H₄³⁺ as a centred triangle, lowest π state: a two-sided bound from Temple's inequality, with the next level bounded by Sturmians

An electron moves around these fixed nuclei, with positions (x, y, z) in bohr:
  1: charge 1 at (0, 0, 0)
  2: charge 1 at (1.2, 0, 0)
  3: charge 1 at (−0.6, 1.04, 0)
  4: charge 1 at (−0.6, −1.04, 0)
E is the lowest level that is odd in z. In atomic units, without the constant repulsion between the nuclei, H = −∇²/2 + V, where V is the sum over the nuclei of −(charge)/(distance from the nucleus). The lowest such state is χ = z times a positive function, as it has no nodes beyond those that its symmetry forces. Since ∇²χ = 0, ∇²(χf) = χΔf, where Δf = ∇²f + 2∇χ·∇f/χ.
A variational calculation with many Gaussians gives E ≈ −1.3776 (computed). It guides the search, but the proof does not rely on it. The task is to bound E from both sides, without a basis set. Proved bounds are rounded outwards at each step, and the window comes from the printed bounds.

Let E₁ be the next level among states that are odd in z and even in y, as the lowest one is. On these states (H − E)(H − E₁) ≥ 0, as no level lies between. For a trial state with mean ⟨H⟩ < E₁ and variance σ² = ⟨H²⟩ − ⟨H⟩², that gives
  ⟨H⟩ − σ²/(E₁ − ⟨H⟩) ≤ E ≤ ⟨H⟩ (Temple's inequality).
E₁ may be replaced by a proved lower bound that is still above ⟨H⟩, but not by a variational estimate, which is too high. So first bound E₁ from below.

Let T = (k² − ∇²)/2. By the Birman–Schwinger principle, H has as many levels below −k²/2 as −kT⁻¹V has eigenvalues above k. For one nucleus of charge Z, that operator's eigenvalues are Z/n, and its eigenfunctions are the Sturmians of shell n, which are hydrogen-like orbitals that all have the exponent k. Keep the shells n ≤ N on each nucleus, and raise its other eigenvalues to Z/(N + 1). In the inner product ⟨f|T|g⟩, that gives
  −kT⁻¹V ≤ C + F,
where the number C is the sum of Z/(N + 1) over the nuclei, and F is the sum of Z(1/n − 1/(N + 1)) times the projection on each shell that is kept. F has finite rank, so its eigenvalues are those of a small matrix of the Sturmians' overlaps. These are polynomials times exponentials, such as (1 + kR) exp(−kR) for two 1s Sturmians a distance R apart. If C plus F's second largest eigenvalue on these states is at most k, then E₁ ≥ −k²/2. Each step tries one more shell on each group of nuclei, up to N = 3, and keeps the best if it gains enough. Here are the smallest such k, rounded up, as shells are added, where N is listed for the groups of nuclei {1} and {2, 3, 4}:
  N | size of the matrix | C | k | F's two largest eigenvalues | −k²/2, rounded down
  2, 2 | 3 | 1.333 | 1.45 | 0.423, 0.109 | −1.06
  3, 2 | 5 | 1.250 | 1.43 | 0.506, 0.177 | −1.03
  2, 3 | 8 | 1.083 | 1.32 | 0.669, 0.236 | −0.88 (kept)
One more step, not shown, raises the bound by less than 5% of its distance from the computed E, so it is not kept. At k = 1.32, the condition was verified in interval arithmetic, which proves E₁ ≥ −0.88.

Terms that are alike share a coefficient, and are written as sums:
  Σ is over all the nuclei
  Σ_A is over nucleus 1
  Σ_B is over nuclei 2, 3 and 4
  Σ_K is over the pairs (1, 2), (1, 3) and (1, 4), 1.2 apart
Inside a sum, a is the electron's distance from the first nucleus and b from the second. So |∇a| = 1 and Δa = 4/a, and c = ∇a·∇b is the cosine of the angle between the directions to the two nuclei. Also r² = x² + y² + z².

Now take ψ = χP, with P a combination of Slater-like functions, so that Hψ = χ(VP − ΔP/2). The variance is the mean square of Hψ/ψ − ⟨H⟩, the deviation of the local energy. The tables of regions show where that is large, but do not steer the search. Each round scans a fixed list of functions, with exponents and constants sized from the variational calculation, skipping any that are nearly combinations of those in use. Of the candidates that do not raise ⟨H⟩ too far, it keeps the one that gives the least σ². The others shown are sampled afterwards, favouring a low σ² or ⟨H⟩ but leaving out near-ties with the one kept. These rounds are only computed, and the last state is then treated rigorously.

Using the computed E, draw an exponent at random near 0.9√(−2E), and round it. Start with equal orbitals on all the nuclei, P = Σ(exp(−1.5a)).
Then ⟨H⟩ ≈ −1.35 and σ² ≈ 0.12. Temple's correction is about 0.12/0.47 ≈ 0.26.

Round 1. The variance comes from these regions:
  region | probability | share of σ² | mean deviation there
  within 0.5 of nucleus 1 | 1% | 4% | 0.6
  within 0.5 of nucleus 2, 3 or 4 | 1% | 45% | 1.9
  in between | 94% | 51% | −0.03
  over 3 from every nucleus | 4% | under 0.5% | 0.01
Some of the candidates have these Laplacians:
  f = exp(−1.5√(3 + r²)), Δf = (2.25r²/(3 + r²) + 1.5r²/((3 + r²)√(3 + r²)) − 7.5/√(3 + r²)) exp(−1.5√(3 + r²)).
  f = exp(−2√(3 + r²)), Δf = (4r²/(3 + r²) + 2r²/((3 + r²)√(3 + r²)) − 10/√(3 + r²)) exp(−2√(3 + r²)).
  f = Σ_K((a − b) exp(−1.5a)), Δf = Σ_K((4/a − 4/b − 9 + 6b/a + 2.25a − 2.25b + 3c) exp(−1.5a)).
  f = Σ_K(exp(−0.75a − 0.75b)), Δf = Σ_K((−3/a − 3/b + 1.125 + 1.125c) exp(−0.75a − 0.75b)).
  f = Σ_A(exp(−1.5a)/(5 + a)), Δf = Σ_A((−6/(a(5 + a)) + 2.25/(5 + a) − 4/(a(5 + a)²) + 3/(5 + a)² + 2/(5 + a)³) exp(−1.5a)).
With the coefficients that minimize σ² for each of the 62 candidates, the results include:
  function | its coefficient | ⟨H⟩ | σ²
  exp(−1.5√(3 + r²)) | 16 | −1.3639 | 0.0183
  exp(−2√(3 + r²)) | 56 | −1.3748 | 0.00749
  Σ_K((a − b) exp(−1.5a)) | −0.042 | −1.3493 | 0.114
  Σ_K(exp(−0.75a − 0.75b)) | 200 | −1.3749 | 0.0120
  Σ_A(exp(−1.5a)/(5 + a)) | 3.6 | −1.3572 | 0.0979
Keep exp(−2√(3 + r²)). Rounded, P = Σ(exp(−1.5a)) + 60 exp(−2√(3 + r²)).
Then ⟨H⟩ ≈ −1.375 and σ² ≈ 0.0076. Temple's correction is about 0.0076/0.50 ≈ 0.015.

Round 2. The variance comes from these regions:
  region | probability | share of σ² | mean deviation there
  within 0.5 of nucleus 1 | 1% | 13% | −0.37
  within 0.5 of nucleus 2, 3 or 4 | 1% | 12% | 0.16
  in between | 96% | 69% | within ±0.005
  over 3 from every nucleus | 2% | 6% | −0.14
Some of the candidates have these Laplacians:
  f = Σ_K(b exp(−1.5a)), Δf = Σ_K((4/b − 6b/a + 2.25b − 3c) exp(−1.5a)).
  f = Σ_K((b − a) exp(−1.5b)), Δf = Σ_K((−4/a + 4/b − 9 + 6a/b − 2.25a + 2.25b + 3c) exp(−1.5b)).
  f = Σ_K((a² − b²) exp(−2a)), Δf = Σ_K((−16a + 8b²/a + 4a² − 4b² + 8bc) exp(−2a)).
  f = Σ_B(exp(−1.5a)/(5 + a)), Δf = Σ_B((−6/(a(5 + a)) + 2.25/(5 + a) − 4/(a(5 + a)²) + 3/(5 + a)² + 2/(5 + a)³) exp(−1.5a)).
  f = Σ_B(exp(−1.5a)/(2 + a)), Δf = Σ_B((−6/(a(2 + a)) + 2.25/(2 + a) − 4/(a(2 + a)²) + 3/(2 + a)² + 2/(2 + a)³) exp(−1.5a)).
  f = Σ_K((b² − a²) exp(−4b)), Δf = Σ_K((16a²/b − 32b − 16a² + 16ac + 16b²) exp(−4b)).
With the coefficients that minimize σ² for each of the 61 candidates, the results include:
  function | its coefficient | ⟨H⟩ | σ²
  Σ_K(b exp(−1.5a)) | 0.21 | −1.3767 | 0.00445
  Σ_K((b − a) exp(−1.5b)) | 0.29 | −1.3762 | 0.00189
  Σ_K((a² − b²) exp(−2a)) | −0.10 | −1.3746 | 0.00597
  Σ_B(exp(−1.5a)/(5 + a)) | −2.2 | −1.3762 | 0.00418
  Σ_B(exp(−1.5a)/(2 + a)) | −0.88 | −1.3763 | 0.00404
  Σ_A(exp(−1.5a)/(5 + a)) | 2.7 | −1.3747 | 0.00572
  Σ_K((b² − a²) exp(−4b)) | 0.21 | −1.3756 | 0.00454
Keep Σ_K((b − a) exp(−1.5b)). Rounded, P = Σ(exp(−1.5a)) + 26 exp(−2√(3 + r²)) + 0.3 Σ_K((b − a) exp(−1.5b)).
Then ⟨H⟩ ≈ −1.3762 and σ² ≈ 0.0019. Temple's correction is about 0.0019/0.50 ≈ 0.0038.

Round 3. The variance comes from these regions:
  region | probability | share of σ² | mean deviation there
  within 0.5 of nucleus 1 | 1% | 20% | 0.16
  within 0.5 of nucleus 2, 3 or 4 | 1% | 1% | 0.031
  in between | 95% | 71% | 0.001
  over 3 from every nucleus | 3% | 8% | −0.07
Some of the candidates have these Laplacians:
  f = Σ_A(a exp(−4a)), Δf = Σ_A((4/a − 24 + 16a) exp(−4a)).
  f = Σ_K(ab exp(−a − b)), Δf = Σ_K((4a/b + 4b/a − 6a − 6b + 2c + 2ab − 2ac − 2bc + 2abc) exp(−a − b)).
  f = Σ_A(a exp(−1.5a)), Δf = Σ_A((4/a − 9 + 2.25a) exp(−1.5a)).
With the coefficients that minimize σ² for each of the 59 candidates, the results include:
  function | its coefficient | ⟨H⟩ | σ²
  Σ_A(a exp(−4a)) | −0.23 | −1.37636 | 0.00185
  Σ_K(ab exp(−a − b)) | 0.15 | −1.37745 | 6.57×10⁻⁴
  exp(−1.5√(3 + r²)) | 2.7 | −1.37746 | 7.47×10⁻⁴
  Σ_A(a exp(−1.5a)) | 0.36 | −1.37745 | 3.55×10⁻⁴
Keep Σ_A(a exp(−1.5a)). Rounded, P = Σ(exp(−1.5a)) + 17 exp(−2√(3 + r²)) + 0.33 Σ_K((b − a) exp(−1.5b)) + 0.36 Σ_A(a exp(−1.5a)).
Then ⟨H⟩ ≈ −1.37745 and σ² ≈ 3.6×10⁻⁴. Temple's correction is about 3.6×10⁻⁴/0.50 ≈ 7.2×10⁻⁴.
One more round finds a smaller σ², but it is below the search's preset floor on σ², so that state is not kept, and the search stops.

For the last state kept, integration with interval arithmetic on boxes, with separate bounds at the nuclei and far away, gives −1.377516 ≤ ⟨H⟩ ≤ −1.377393 and σ² ≤ 3.60×10⁻⁴. Temple's correction is at most 3.60×10⁻⁴/0.497 ≤ 7.25×10⁻⁴, which proves −1.378241 ≤ E ≤ −1.377393, a window of 8.5×10⁻⁴.